H₄³⁺ as a rhombus: a two-sided bound from Temple's inequality, with the next level bounded by Sturmians

An electron moves around these fixed nuclei, with positions (x, y, z) in bohr:
  1: charge 1 at (1.57, 0, 0)
  2: charge 1 at (−1.57, 0, 0)
  3: charge 1 at (0, 0.9, 0)
  4: charge 1 at (0, −0.9, 0)
E is the ground-state energy. In atomic units, without the constant repulsion between the nuclei, H = −∇²/2 + V, where V is the sum over the nuclei of −(charge)/(distance from the nucleus). Write Δ for ∇².
A variational calculation with many Gaussians gives E ≈ −2.3722 (computed). It guides the search, but the proof does not rely on it. The task is to bound E from both sides, without a basis set. Proved bounds are rounded outwards at each step, and the window comes from the printed bounds.

Let E₁ be the next level among states that are even in x, y and z, as the lowest one is. On these states (H − E)(H − E₁) ≥ 0, as no level lies between. For a trial state with mean ⟨H⟩ < E₁ and variance σ² = ⟨H²⟩ − ⟨H⟩², that gives
  ⟨H⟩ − σ²/(E₁ − ⟨H⟩) ≤ E ≤ ⟨H⟩ (Temple's inequality).
E₁ may be replaced by a proved lower bound that is still above ⟨H⟩, but not by a variational estimate, which is too high. So first bound E₁ from below.

Let T = (k² − ∇²)/2. By the Birman–Schwinger principle, H has as many levels below −k²/2 as −kT⁻¹V has eigenvalues above k. For one nucleus of charge Z, that operator's eigenvalues are Z/n, and its eigenfunctions are the Sturmians of shell n, which are hydrogen-like orbitals that all have the exponent k. Keep the shells n ≤ N on each nucleus, and raise its other eigenvalues to Z/(N + 1). In the inner product ⟨f|T|g⟩, that gives
  −kT⁻¹V ≤ C + F,
where the number C is the sum of Z/(N + 1) over the nuclei, and F is the sum of Z(1/n − 1/(N + 1)) times the projection on each shell that is kept. F has finite rank, so its eigenvalues are those of a small matrix of the Sturmians' overlaps. These are polynomials times exponentials, such as (1 + kR) exp(−kR) for two 1s Sturmians a distance R apart. If C plus F's second largest eigenvalue on these states is at most k, then E₁ ≥ −k²/2. Each step tries one more shell on each group of nuclei, up to N = 3, and keeps the best if it gains enough. Here are the smallest such k, rounded up, as shells are added, where N is listed for the groups of nuclei {1, 2} and {3, 4}:
  N | size of the matrix | C | k | F's two largest eigenvalues | −k²/2, rounded down
  1, 1 | 2 | 2.000 | 2.46 | 0.583, 0.452 | −3.03
  2, 1 | 4 | 1.667 | 2.21 | 0.751, 0.535 | −2.45
  1, 2 | 4 | 1.667 | 2.16 | 0.824, 0.484 | −2.34 (kept)
  2, 2 | 6 | 1.333 | 1.91 | 1.061, 0.576 | −1.83 (kept)
  1, 3 | 8 | 1.500 | 2.05 | 0.999, 0.544 | −2.11
  3, 2 | 10 | 1.167 | 1.81 | 1.253, 0.637 | −1.64
  2, 3 | 10 | 1.167 | 1.8 | 1.274, 0.631 | −1.62 (kept)
  3, 3 | 14 | 1.000 | 1.69 | 1.485, 0.689 | −1.43 (kept)
At k = 1.69, the condition was verified in interval arithmetic, which proves E₁ ≥ −1.43.

Terms that are alike share a coefficient, and are written as sums:
  Σ is over all the nuclei
  Σ_A is over nuclei 1 and 2
  Σ_K is over the pairs (1, 3), (1, 4), (2, 3) and (2, 4), 1.8 apart
  Σ_L is over the pair (3, 4), 1.8 apart
  Σ_T is over the triples (1, 3, 4) and (2, 3, 4)
Inside a sum, a, b and d are the electron's distances from the first, second and third nucleus. So |∇a| = 1 and Δa = 2/a, and c = ∇a·∇b is the cosine of the angle between the directions to the two nuclei. Also r² = x² + y² + z².

Now take ψ = P, with P a combination of Slater-like functions, so that Hψ = VP − ΔP/2. The variance is the mean square of Hψ/ψ − ⟨H⟩, the deviation of the local energy. The tables of regions show where that is large, but do not steer the search. Each round scans a fixed list of functions, with exponents and constants sized from the variational calculation, skipping any that are nearly combinations of those in use. Of the candidates that do not raise ⟨H⟩ too far, it keeps the one that gives the least σ². The others shown are sampled afterwards, favouring a low σ² or ⟨H⟩ but leaving out near-ties with the one kept. These rounds are only computed, and the last state is then treated rigorously.

Using the computed E, draw an exponent at random near 0.9√(−2E), and round it. Start with equal orbitals on all the nuclei, P = Σ(exp(−2a)).
Then ⟨H⟩ ≈ −2.13 and σ² ≈ 2.4. Temple's correction is about 2.4/0.70 ≈ 3.4.

Round 1. The variance comes from these regions:
  region | probability | share of σ² | mean deviation there
  within 0.5 of nucleus 1 or 2 | 12% | 47% | 1.7
  within 0.5 of nucleus 3 or 4 | 14% | 39% | 1.2
  in between | 73% | 14% | −0.5
  over 2 from every nucleus | 1% | under 0.5% | −0.41
Some of the candidates have these Laplacians:
  f = z² exp(−2√(1 + r²))/(1 + r²), Δf = (2/(1 + r²) − 14z²/((1 + r²)√(1 + r²)) − 14z²/(1 + r²)² + 4r²z²/(1 + r²)² + 10r²z²/((1 + r²)²√(1 + r²)) + 8r²z²/(1 + r²)³) exp(−2√(1 + r²)).
  f = Σ_L((a + b)² exp(−a − b)), Δf = Σ_L((4(a + b)/a − 2(a + b)²/a + 4(a + b)/b − 2(a + b)²/b + 4(1 + c) − 8(1 + c)(a + b) + 2(1 + c)(a + b)²) exp(−a − b)).
  f = Σ_K(exp(−2a)/(1 + b)), Δf = Σ_K((−4/(a(1 + b)) + 4/(1 + b) − 2/(b(1 + b)²) + 4c/(1 + b)² + 2/(1 + b)³) exp(−2a)).
  f = Σ_K(exp(−2b)/(1 + a)), Δf = Σ_K((−4/(b(1 + a)) + 4/(1 + a) − 2/(a(1 + a)²) + 4c/(1 + a)² + 2/(1 + a)³) exp(−2b)).
With the coefficients that minimize σ² for each of the 90 candidates, the results include:
  function | its coefficient | ⟨H⟩ | σ²
  z² exp(−2√(1 + r²))/(1 + r²) | 8.5 | −2.186 | 2.00
  Σ_T((a + b + d) exp(−0.67a − 0.67b − 0.67d)) | 2.4 | −2.351 | 0.0436
  Σ_L((a + b)² exp(−a − b)) | 1.3 | −2.251 | 0.213
  Σ_K(exp(−2a)/(1 + b)) | no gain (meaning under about 1%)
  Σ_K(exp(−2b)/(1 + a)) | 0.45 | −2.159 | 2.33
  Σ_T(exp(−0.67a − 0.67b − 0.67d)) | 14 | −2.361 | 0.0343
Keep Σ_T(exp(−0.67a − 0.67b − 0.67d)). Rounded, P = Σ(exp(−2a)) + 14 Σ_T(exp(−0.67a − 0.67b − 0.67d)).
Then ⟨H⟩ ≈ −2.361 and σ² ≈ 0.034. Temple's correction is about 0.034/0.93 ≈ 0.037.

Round 2. The variance comes from these regions:
  region | probability | share of σ² | mean deviation there
  within 0.5 of nucleus 1 or 2 | 5% | 17% | 0.16
  within 0.5 of nucleus 3 or 4 | 10% | 12% | −0.07
  in between | 84% | 71% | within ±0.005
  over 2 from every nucleus | 1% | under 0.5% | −0.11
Some of the candidates have these Laplacians:
  f = r² exp(−2√(1 + r²)), Δf = (6 + 4r⁴/(1 + r²) + 2r⁴/((1 + r²)√(1 + r²)) − 14r²/√(1 + r²)) exp(−2√(1 + r²)).
  f = Σ_L((a + b) exp(−a − b)), Δf = Σ_L((2/a + 2/b − 8 − 2a/b − 2b/a + 2a + 2b − 4c + 2ac + 2bc) exp(−a − b)).
  f = Σ_L(b exp(−2a) + a exp(−2b)), Δf = Σ_L((2/b − 4b/a + 4b − 4c) exp(−2a) + (2/a − 4a/b + 4a − 4c) exp(−2b)).
  f = exp(−3√(1 + r²)), Δf = (9r²/(1 + r²) + 3r²/((1 + r²)√(1 + r²)) − 9/√(1 + r²)) exp(−3√(1 + r²)).
  f = Σ_L(b² exp(−2a) + a² exp(−2b)), Δf = Σ_L((6 − 4b²/a + 4b² − 8bc) exp(−2a) + (6 − 4a²/b + 4a² − 8ac) exp(−2b)).
With the coefficients that minimize σ² for each of the 89 candidates, the results include:
  function | its coefficient | ⟨H⟩ | σ²
  r² exp(−2√(1 + r²)) | 2.4 | −2.3676 | 0.0146
  Σ_L((a + b) exp(−a − b)) | 3.1 | −2.3702 | 0.0104
  Σ_L(b exp(−2a) + a exp(−2b)) | 0.48 | −2.3657 | 0.0204
  exp(−3√(1 + r²)) | −14 | −2.3656 | 0.0215
  Σ_L(b² exp(−2a) + a² exp(−2b)) | 0.24 | −2.3679 | 0.0168
Keep Σ_L((a + b) exp(−a − b)). Rounded, P = Σ(exp(−2a)) + 7 Σ_T(exp(−0.67a − 0.67b − 0.67d)) + 3 Σ_L((a + b) exp(−a − b)).
Then ⟨H⟩ ≈ −2.370 and σ² ≈ 0.011. Temple's correction is about 0.011/0.94 ≈ 0.012.

Round 3. The variance comes from these regions:
  region | probability | share of σ² | mean deviation there
  within 0.5 of nucleus 1 or 2 | 4% | 50% | 0.02
  within 0.5 of nucleus 3 or 4 | 10% | 10% | −0.09
  in between | 84% | 37% | 0.01
  over 2 from every nucleus | 2% | 3% | 0.12
Some of the candidates have these Laplacians:
  f = Σ_L((a² − b²) exp(−3a) + (b² − a²) exp(−3b)), Δf = Σ_L((−18a + 6b²/a + 9a² − 9b² + 12bc) exp(−3a) + (6a²/b − 18b − 9a² + 12ac + 9b²) exp(−3b)).
  f = Σ_A(a exp(−2a)), Δf = Σ_A((2/a − 8 + 4a) exp(−2a)).
  f = exp(−2√(3 + r²)), Δf = (4r²/(3 + r²) + 2r²/((3 + r²)√(3 + r²)) − 6/√(3 + r²)) exp(−2√(3 + r²)).
  f = Σ_K(exp(−a − b)/(a + b)), Δf = Σ_K((−2/(a(a + b)) − 2/(b(a + b)) + 2(1 + c)/(a + b) − 2/(a(a + b)²) − 2/(b(a + b)²) + 4(1 + c)/(a + b)² + 4(1 + c)/(a + b)³) exp(−a − b)).
  f = exp(−2√(1 + r²)), Δf = (4r²/(1 + r²) + 2r²/((1 + r²)√(1 + r²)) − 6/√(1 + r²)) exp(−2√(1 + r²)).
With the coefficients that minimize σ² for each of the 88 candidates, the results include:
  function | its coefficient | ⟨H⟩ | σ²
  Σ_L((a² − b²) exp(−3a) + (b² − a²) exp(−3b)) | −0.050 | −2.3699 | 0.00830
  Σ_A(a exp(−2a)) | 0.40 | −2.3706 | 0.00431
  exp(−2√(3 + r²)) | −46 | −2.3708 | 0.00391
  Σ_K(exp(−a − b)/(a + b)) | 0.64 | −2.3703 | 0.0101
  exp(−2√(1 + r²)) | −5.2 | −2.3711 | 0.00526
Keep exp(−2√(3 + r²)). Rounded, P = Σ(exp(−2a)) + 12 Σ_T(exp(−0.67a − 0.67b − 0.67d)) + 7 Σ_L((a + b) exp(−a − b)) − 46 exp(−2√(3 + r²)).
Then ⟨H⟩ ≈ −2.3708 and σ² ≈ 0.0039. Temple's correction is about 0.0039/0.94 ≈ 0.0041.

Round 4. The variance comes from these regions:
  region | probability | share of σ² | mean deviation there
  within 0.5 of nucleus 1 or 2 | 4% | 30% | −0.09
  within 0.5 of nucleus 3 or 4 | 11% | 7% | 0.03
  in between | 83% | 54% | within ±0.005
  over 2 from every nucleus | 2% | 9% | 0.14
Some of the candidates have these Laplacians:
  f = Σ_K(ab exp(−1.5a − 1.5b)), Δf = Σ_K((2a/b + 2b/a − 6a − 6b + 2c + 4.5ab − 3ac − 3bc + 4.5abc) exp(−1.5a − 1.5b)).
  f = Σ_K((a + b) exp(−a − b)), Δf = Σ_K((2/a + 2/b − 8 − 2a/b − 2b/a + 2a + 2b − 4c + 2ac + 2bc) exp(−a − b)).
With the coefficients that minimize σ² for each of the 87 candidates, the results include:
  function | its coefficient | ⟨H⟩ | σ²
  Σ_K(ab exp(−1.5a − 1.5b)) | 1.5 | −2.37202 | 0.00159
  Σ_L(b exp(−2a) + a exp(−2b)) | 0.060 | −2.37066 | 0.00376
  Σ_K((a + b) exp(−a − b)) | 0.44 | −2.37149 | 0.00239
  Σ_K(exp(−2b)/(1 + a)) | no gain
Keep Σ_K(ab exp(−1.5a − 1.5b)). Rounded, P = Σ(exp(−2a)) + 9 Σ_T(exp(−0.67a − 0.67b − 0.67d)) + 4.4 Σ_L((a + b) exp(−a − b)) − 34 exp(−2√(3 + r²)) + 1.5 Σ_K(ab exp(−1.5a − 1.5b)).
Then ⟨H⟩ ≈ −2.3720 and σ² ≈ 0.0016. Temple's correction is about 0.0016/0.94 ≈ 0.0017.

Round 5. The variance comes from these regions:
  region | probability | share of σ² | mean deviation there
  within 0.5 of nucleus 1 or 2 | 4% | 36% | −0.03
  within 0.5 of nucleus 3 or 4 | 11% | 10% | −0.001
  in between | 83% | 50% | within ±0.0005
  over 2 from every nucleus | 2% | 4% | 0.06
Some of the candidates have these Laplacians:
  f = r² exp(−2√(3 + r²)), Δf = (6 + 4r⁴/(3 + r²) + 2r⁴/((3 + r²)√(3 + r²)) − 14r²/√(3 + r²)) exp(−2√(3 + r²)).
  f = Σ_L(ab exp(−1.5a − 1.5b)), Δf = Σ_L((2a/b + 2b/a − 6a − 6b + 2c + 4.5ab − 3ac − 3bc + 4.5abc) exp(−1.5a − 1.5b)).
  f = Σ_K(b² exp(−2a)), Δf = Σ_K((6 − 4b²/a + 4b² − 8bc) exp(−2a)).
  f = Σ_K((a² − b²) exp(−3a)), Δf = Σ_K((−18a + 6b²/a + 9a² − 9b² + 12bc) exp(−3a)).
With the coefficients that minimize σ² for each of the 86 candidates, the results include:
  function | its coefficient | ⟨H⟩ | σ²
  r² exp(−2√(3 + r²)) | no gain
  Σ_L(ab exp(−1.5a − 1.5b)) | −1.2 | −2.37201 | 0.00134
  Σ_K(b² exp(−2a)) | −0.019 | −2.37204 | 9.17×10⁻⁴
  Σ_K((a² − b²) exp(−3a)) | 0.018 | −2.37210 | 5.95×10⁻⁴
Keep Σ_K((a² − b²) exp(−3a)). Rounded, P = Σ(exp(−2a)) + 6.5 Σ_T(exp(−0.67a − 0.67b − 0.67d)) + 2.9 Σ_L((a + b) exp(−a − b)) − 17 exp(−2√(3 + r²)) + 1.3 Σ_K(ab exp(−1.5a − 1.5b)) + 0.018 Σ_K((a² − b²) exp(−3a)).
Then ⟨H⟩ ≈ −2.37210 and σ² ≈ 6.0×10⁻⁴. Temple's correction is about 6.0×10⁻⁴/0.94 ≈ 6.4×10⁻⁴.
One more round finds a smaller σ², but it is below the search's preset floor on σ², so that state is not kept, and the search stops.

For the last state kept, integration with interval arithmetic on boxes, with separate bounds at the nuclei and far away, gives −2.372157 ≤ ⟨H⟩ ≤ −2.372050 and σ² ≤ 6.07×10⁻⁴. Temple's correction is at most 6.07×10⁻⁴/0.942 ≤ 6.45×10⁻⁴, which proves −2.372802 ≤ E ≤ −2.372050, a window of 7.5×10⁻⁴.